How many s, p and d electrons does Zn¹⁴⁺ have?

Zn¹⁴⁺ (sulfur-like zinc) has 16 electrons and a fixed nucleus, with H = Σᵢ(−½∇ᵢ² − 30/rᵢ) + W (continuum, nonrelativistic, atomic units), where W sums 1/rᵢⱼ over 120 pairs. Let n count the electrons with orbital angular momentum l. Bound ⟨n⟩ in an exact ground state, of energy E.

Bounds are rounded outwards (lower ones down, upper ones up). The gap and percentages come from the printed numbers.

The Hartree–Fock determinant [Ne] 3s² 3p⁴ ³P gives E ≤ −1685.6. So for any number t, a lower bound L on H + tn gives, in the ground state, t⟨n⟩ ≥ L − E ≥ L + 1685.6. Smearing the 16 electrons to Gaussians of width s lowers their repulsion, and their difference from a screening charge (charges q shaped like exp(−r²/a²)) has a positive Coulomb energy. Dropping that square gives Onsager's inequality W ≥ Σᵢu(rᵢ) − D, with u(r) = maxₛ[Σq erf(r/√(a² + s²))/r − 1/(√(2π)s)] and D = ΣΣqq′/√(π(a² + a′²)). That leaves independent electrons, whose lowest levels we add up. At t = 0, (q, a) = (1.9, 0.053), (6.7, 0.16), (7.4, 0.51) gives D ≤ 402.77 (the unrounded sum of self-energies near 27.2, 112, 42.8 and cross terms near 85.2, 30.9, 105). At a few radii, with one term for each Gaussian and the smeared electron's self-energy last, adding the terms as rounded:

r | best s | u(r) | screened charge 30 − ru
0.02 | 0.035 | 32.7 + 45.9 + 16.3 − 11.4 = 83.5 | 28.3
0.05 | 0.041 | 26.9 + 44.4 + 16.3 − 9.7 = 77.9 | 26.1
0.1 | 0.058 | 17.6 + 39.8 + 16.1 − 6.9 = 66.6 | 23.3
0.2 | 0.094 | 9.4 + 29.2 + 15.3 − 4.2 = 49.7 | 20.1
0.5 | 0.22 | 3.79 + 13.27 + 11.80 − 1.81 = 27.05 | 16.5
1 | 0.46 | 1.90 + 6.68 + 7.11 − 0.87 = 14.82 | 15.2

Lower bounds on the filled levels of −½∇² − 30/r + u are 1s² −372.55, 2s² −62.21, 2p⁶ −57.75, 3s² −20.29, 3p⁴ −18.78, so E ≥ −1331.72 − 402.77 ≥ −1734.5. That gap, 48.9 or 2.9% of the upper bound's size, gets divided by t, so t can't be small, while a large t distorts the atom.

The term tn shifts every level of one l by t, so t > 0 bounds the count from below and t < 0 from above. Each time the screening is refitted and the levels are refilled. An l that the determinant leaves empty is only lowered. The table has the best t of a round series, and, if that gives information, a smaller and a larger one.

l | t | L | count
s | 20 | −1651.5 | ≥ 1.7
s | 50 | −1537.9 | ≥ 2.9
s | 100 | −1437.8 | ≥ 2.4
s | −20 | −1886.8 | ≤ 10.1
s | −50 | −2186.8 | ≤ 10.1
s | −100 | −2867.2 | ≤ 11.9
p | 15 | −1634.3 | ≥ 3.4
p | 30 | −1544.3 | ≥ 4.7
p | 70 | −1450.8 | ≥ 3.3
p | −20 | −1971.5 | ≤ 14.3
p | −50 | −2331.5 | ≤ 13.0
p | −100 | −3021.6 | ≤ 13.4
d | −15 | −1806.1 | ≤ 8.1
d | −30 | −1896.1 | ≤ 7.1
d | −70 | −2274.5 | ≤ 8.5

With the s levels lowered by 50, (q, a) = (2.3, 0.058), (7.9, 0.19), (5.5, 0.97) gives D ≤ 347.37 and, per electron, the lower bounds 1s² −427.62, 2s² −116.21, 3s² −72.92, 2p⁶ −61.92, 4s² −60.87, 5s² −56.29, so H + tn ≥ −1839.34 − 347.37 ≥ −2186.8. Compared with t = 0, the filling has 2 more in 4s and 2 more in 5s, with 4 fewer in 3p. Hence the s count is ≤ (−2186.8 + 1685.6)/(−50) ≤ 10.1.

With the p levels raised by 30, (q, a) = (1.9, 0.053), (6.9, 0.17), (7.1, 0.48) gives D ≤ 403.96 and, per electron, the lower bounds 1s² −373.28, 2s² −61.90, 2p⁶ −27.56, 3s² −20.17, 3d⁴ −16.07, so H + tn ≥ −1140.34 − 403.96 ≥ −1544.3. Compared with t = 0, the filling has 4 more in 3d, with 4 fewer in 3p. Hence the p count is ≥ (−1544.3 + 1685.6)/30 ≥ 4.7.

With the d levels lowered by 30, (q, a) = (2, 0.055), (7.1, 0.18), (6.7, 0.47) gives D ≤ 402.58 and, per electron, the lower bounds 1s² −373.90, 2s² −61.88, 2p⁶ −57.60, 3d⁶ −46.05, so H + tn ≥ −1493.46 − 402.58 ≥ −1896.1. Compared with t = 0, the filling has 6 more in 3d, with 2 fewer in 3s and 4 fewer in 3p. Hence the d count is ≤ (−1896.1 + 1685.6)/(−30) ≤ 7.1.

Taking the best rows, and that each count lies between 0 and 16:

l | determinant | certified
s | 2 + 2 + 2 | 2.9 to 10.1
p | 6 + 4 | 4.7 to 13.0
d | 0 | 0.0 to 7.1

The lower bounds account for 7.6 of the 16 electrons, or 48%. The table shows a positive mean count for s and p, and leaves that open for d.